Barta bounds for the even (1,0) level of charges 3 and 2 in a plane at R = 0.6

An electron in ℝ² has H = −½Δ − 3/r_A − 2/r_B in atomic units, with A and B fixed 0.6 apart. With ξ = (r_A+r_B)/0.6 and η = (r_B−r_A)/0.6, the even (1,0) state is f(ξ)g(η), where f has one node and g has no node. We enclose its energy E without any integral.

Bounds are rounded outwards (lower ones down, upper ones up). Gaps come from the printed bounds.

For E = −(50/9)p², 2r_Ar_B(H−E) acts on fg as the sum of
X = −(ξ²−1)∂² − ξ∂ + p²(ξ²−1) − 3ξ and Y = −(1−η²)∂² + η∂ + p²(1−η²) − 0.6η.
X's second eigenvalue α and Y's lowest β grow with p and cancel at this level, so α + β ≥ 0 at some p proves E ≥ −(50/9)p². Barta's inequality, applied between the nodes, keeps them within the ranges of Xf/f and Yg/g for trial functions with the right numbers of nodes. These ratios have poles unless Xf and Yg vanish at the nodes.

From below, take p = 0.811, t = (ξ−1)/(ξ+1) in [0,1), and f = (ξ+1)^(1.35) e^(−0.811ξ)h(t). Then Xf/f has the term (1.622×1.85 − 3)ξ ≥ 0.0007, and the rest is −2.8647 − 1.1475t − [t(1−t)²h″ + (0.5 − 2.544t − 1.2t²)h′]/h. Put h = (t−0.18)exp(∫v dt) with v ≈ −0.0132, which makes Xf vanish at 0.18. That makes the rest
−0.0803 − 0.0294t + 0.0109t² − 0.0002t³,
which runs from −0.0803 at t = 0 to −0.0990 at 1. Adding the ξ term's 0.0007, α ≥ −0.099.
Put g = exp(∫v dη) with v = 0.61 + 0.11η. Then Yg/g = 0.6577 − 0.6η − 0.6577η² − (1−η²)(0.4821 + 0.1342η + 0.0121η²) + η(0.61 + 0.11η)
= 0.1756 − 0.1242η − 0.0777η² + 0.1342η³ + 0.0121η⁴,
whose turning and end values are 0.1000 at η = −1, 0.2046 at −0.40, 0.0992 at 0.74 and 0.1200 at 1. So β ≥ 0.099, α + β ≥ 0, and E ≥ −(50/9)(0.811)² ≥ −3.655. Here and below, coefficients are shown rounded, but each step and value uses the exact ones.

From above, take p = 0.8055, and f = (ξ+1)^(1.362) e^(−0.8055ξ)h(t). Then Xf/f has the term (1.611×1.862 − 3)ξ ≤ −0.000318, and the rest is −2.8752 − 1.1740t − [t(1−t)²h″ + (0.5 − 2.498t − 1.224t²)h′]/h. Put h = (t−0.1829)exp(∫v dt) with v = ℓ + (t−0.1829)(−0.001), where ℓ ≈ −0.0089 has the least degree that makes Xf vanish at 0.1829. That makes the rest
−0.1371 − 0.0006t − 0.0012t² + 0.0017t³ − (2×10⁻⁵)t⁴ − (1×10⁻⁶)t⁵,
whose turning and end values are −0.1371 at t = 0, −0.1376 at 0.67 and −0.1373 at 1. Adding the ξ term's −0.000318, α ≤ −0.137.
Put g = exp(∫v dη) with v = 0.688 + 0.045η. Then Yg/g = 0.6488 − 0.6η − 0.6488η² − (1−η²)(0.5183 + 0.0619η + 0.0020η²) + η(0.688 + 0.045η)
= 0.1305 + 0.0261η − 0.0875η² + 0.0619η³ + 0.0020η⁴,
whose turning and end values are −0.0430 at η = −1, 0.1327 at 0.19, 0.1276 at 0.73 and 0.1330 at 1. So β ≤ 0.133, α + β ≤ −0.004, and E ≤ −(50/9)(0.8055)² ≤ −3.604.

At p = 0.811, α's floor −0.099 becomes −0.56 with the node 0.18 at 0.17 and −0.29 with the node 0.18 at 0.19. At p = 0.811, β's floor 0.099 becomes −0.49 without the coefficient 0.61 and −0.01 without the coefficient 0.11. Without (ξ+1)^(1.35), Xf/f would fall like −2.189ξ and give no bound.

Tuning p, the nodes and the polynomials in the two exponents, of the listed degrees in t and η, gives these bounds on E. It starts from a fit to the finite-difference results below. The slack is how far the floors lie under α and β at the true p.
degrees | lower | upper | gap/(−E) | slack under α, β | time
1, 0 | −4.37 | −3.08 | 36% | 0.0004, 0.7 | 40 ms
1, 1 | −3.74 | −3.59 | 4.1% | 0.0004, 0.1 | 50 ms
2, 2 | −3.642 | −3.609 | 0.91% | 1×10⁻⁵, 0.02 | 60 ms
2, 3 | −3.6234 | −3.6169 | 0.18% | 1×10⁻⁵, 0.004 | 60 ms
3, 4 | −3.62030 | −3.61983 | 0.013% | <10⁻⁶, 0.0003 | 60 ms
4, 6 | −3.620086 | −3.620050 | 0.00099% | <10⁻⁶, 2×10⁻⁵ | 70 ms
5, 8 | −3.62006844 | −3.62006828 | 4.4×10⁻⁶% | <10⁻⁶, <10⁻⁶ | 80 ms

Finite differences, uncertified, give E ≈ −3.62007 and α = −β ≈ −0.1217, with f vanishing at t ≈ 0.182. At degree 2, the best Yg/g touches its floor at −1.00 (weight 0.18) and 0.78 (weight 0.82), the weights being the Lagrange multipliers of the search for the highest floor. As a distribution these have ⟨η⟩ = 0.46 and ⟨η²⟩ = 0.68, against the true 0.55 and 0.59.